A ±J spin glass on the square lattice, repeating every 16 sites

The infinite square lattice consists of the integer points (x, y), with metric R² = x² + y². Spins σ = ±1 have H = −Σ J σσ′, with bonds on the pairs at R² = 1. The couplings have periods (4,0) and (0,4). Counting x from 0 along each row, the rows y = 0 to 3 of a cell are abcd, efgh, ijkl, mnop. Two letters name a bond, which may cross into the next cell. Unless listed, J = 1.

Sample 1: J = −1 on ab, am, bf, fj, hl.
Sample 2: J = −1 on bc, bf, bn, ef, ei, fg, hl, jn, kl, lp, no.
Sample 3: J = −1 on ae, cg, co, dh, fg, il, im, kl, no.
Sample 4: J = −1 on ad, am, bc, dp, ef, ei, im, mp.

Bound each sample's ground-state energy per cell, E₀, over all configurations of the infinite lattice.

Per cell, E = −S + 2W, where S is the sum of the strengths |J|, and W is that sum over the broken (positive) terms. A loop with a negative product of J is frustrated: it must break a bond. If such loops are weighted so that those through each term add to at most its strength, their total weight is at most W. Those tried here repeat no letter, and loops must close in the infinite lattice.

Sample 1 has S = 32. Its shortest candidates have 4 terms (adpm, bcgf, efji, ehli, fgkj, ghlk), and the best weights give W ≥ 4. Breaking ad, ef, fg, hl in every cell would pay for these, but gives aehdpm no break. Allowing up to 6, 8 terms (20, 80 candidates) gives 13/3, 5.
The certificate puts weight 1 on bcgf, efji, ghlk, aehdplim, abnmpocd. So E₀ ≥ −32 + 2·5 = −22.
Setting σ = +1 on the whole cell breaks ab, am, bf, fj, hl, so W = 5 and E₀ = −22. The shortest loops proved 80% of W. A ground state can break terms with spare strength only at zero density, and here these are jk, jn, ko, no.

Sample 2 has S = 32. Its shortest candidates have 4 terms (abnm, bcgf, bcon, fgkj, ijnm, ilpm), and the best weights give W ≥ 3.
The certificate puts weight 1 on bcon, fgkj, ilpm. So E₀ ≥ −32 + 2·3 = −26.
Setting σ = +1 only on a, b, e, l, m, n, and reversing all spins with each step of (4,0), breaks bn, fg, im, so W = 3 and E₀ = −26. Strength is spare on ab, ad, ae, am, bf, cd, cg, dh, dp, ef, eh, ei, gh, hl, ij, jn, kl, ko, mn, op.

Sample 3 has S = 32. Its shortest candidates have 4 terms (abfe, cdpo, ehli, fgkj, ghlk, ijnm, jkon, klpo), and the best weights give W ≥ 5.
The certificate puts weight 1 on abfe, ehli, fgkj, ijnm, klpo. So E₀ ≥ −32 + 2·5 = −22.
Setting σ = −1 only on e, g, h, i, k, o breaks ef, hl, ij, jk, op, so W = 5 and E₀ = −22. Strength is spare on ad, am, bc, bn, cd, cg, co, dh, dp, gh, mp, no.

Sample 4 has S = 32. Its shortest candidates have 4 terms (abfe, abnm, adhe, bcgf, bcon, cdpo, ehli, ijnm), and the best weights give W ≥ 4.
The certificate puts weight 1 on abfe, cdpo, ehli, ijnm. So E₀ ≥ −32 + 2·4 = −24.
Setting σ = −1 only on a, b, e, m, and reversing all spins with each step of (0,4), breaks bf, co, eh, mn, so W = 4 and E₀ = −24. Strength is spare on ad, am, bc, bn, cg, dh, fg, fj, gh, gk, jk, kl, ko, lp, mp, no.

All this took 0.2 s, with the cell's loops already listed.